Proving the ground-state spin of a seven-site cluster with 11 bonds as a hopping varies

The seven sites have one orbital each, and the 11 bonds are 1–2–3–4–5–6, 1–3, 1–5, 1–6, 1–7, 3–7 and 5–7. The Hamiltonian is H = −t Σ hᵢⱼ + U Σ nᵢ↑nᵢ↓, where hᵢⱼ = Σσ (c†ᵢσ cⱼσ + h.c.) hops along a bond. Here t = 1 and U = 12, so energies are in units of t.

Let H(λ) be this Hamiltonian with the hopping on 1–3 and 1–5 multiplied by λ. E(S) is the finite model's lowest energy with seven electrons and total spin S. Which spin is lowest at each point of 1 ≤ λ ≤ 2.4?

Lower bounds are rounded down, intervals where the spin is proved are rounded inwards, and those that contain a crossing outwards. Percentages come from the printed intervals.

Values on a grid prove nothing in between, but each E is a minimum of functions linear in λ, and so is concave. It therefore lies above the chord through any two lower bounds, between their points, and below the straight line ⟨H(λ)⟩ of any one trial state, whose slope is that state's hopping energy on the scaled bonds per unit λ. The lower bounds below come from verified Cholesky factorizations (the numbers of multiplets are 784 for S = 1/2 and 392 for S = 3/2; 2.2 s in all), and the lines from the lowest state at each point, rounded upwards.

λ | E(1/2) ≥ | line above E(1/2) | E(3/2) ≥ | line above E(3/2) | other spins ≥
1 | −1.9129 | −1.7607 − 0.1521λ | −1.6121 | −0.7743 − 0.8377λ | −1.0419
1.5 | −2.1473 | −0.6281 − 1.0127λ | −2.1375 | −0.2805 − 1.2379λ | −1.6177
1.55 | −2.2004 | −0.4814 − 1.1089λ | −2.2003 | −0.2274 − 1.2727λ | −1.6863
1.6 | −2.2605 | −0.2213 − 1.2744λ | −2.2648 | −0.1736 − 1.3069λ | −1.7566
1.8 | −2.5291 | 0.0084 − 1.4096λ | −2.5394 | 0.0477 − 1.4372λ | −2.0546
2 | −2.8235 | 0.2415 − 1.5324λ | −2.8390 | 0.2758 − 1.5573λ | −2.3773
2.19 | −3.1249 | 0.4635 − 1.6384λ | −3.1450 | 0.4955 − 1.6622λ | −2.7043
2.4 | −3.4803 | 0.7067 − 1.7445λ | −3.5054 | 0.7383 − 1.7681λ | −3.0864

The lines above E(1/2) from λ = 1 and 1.5 meet at λ ≈ 1.31606, at a height of −1.9609. The nearest rival chord, under E(3/2), is at −1.9442 there and clears both ends too, so S = 1/2 on that whole interval. Between λ = 1.5 and 1.55, the chord under E(3/2) minus the line −0.6281 − 1.0127λ above E(1/2) goes from 0.00965 to −0.002515, which gives S = 1/2 from 1.5 up to 1.539. Between λ = 1.6 and 1.55, the chord under E(1/2) minus the line −0.1736 − 1.3069λ above E(3/2) goes from 0.00414 to −0.001105, which gives S = 3/2 from 1.6 down to 1.561. The points were chosen one at a time, each near the middle of a long stretch that was still open. Using every interval's chords and the lines from its two ends, they decide this much:

point added | proved | share of the range left open
1 and 2.4 | S = 1/2 on (1, 1.25); S = 3/2 on (2.37, 2.4) | 80%
2 | S = 1/2 on (1, 1.27); S = 3/2 on (1.98, 2.18) and (2.21, 2.4) | 53%
1.5 | S = 1/2 on (1, 1.52); S = 3/2 on (1.93, 2.18) and (2.21, 2.4) | 31%
1.8 | S = 1/2 on (1, 1.52); S = 3/2 on (1.74, 2.18) and (2.21, 2.4) | 18%
1.6 | S = 1/2 on (1, 1.537); S = 3/2 on (1.577, 2.18) and (2.204, 2.4) | 4.6%
1.55 | S = 1/2 on (1, 1.549); S = 3/2 on (1.555, 2.18) and (2.204, 2.4) | 2.1%
2.19 | S = 1/2 on (1, 1.549); S = 3/2 on (1.555, 2.4) | 0.43%

The doublet and the quartet cross somewhere in 1.549 ≤ λ ≤ 1.555. At λ = 1.55 their lines' slopes are −1.1089 and −1.2727, so raising λ favours the quartet.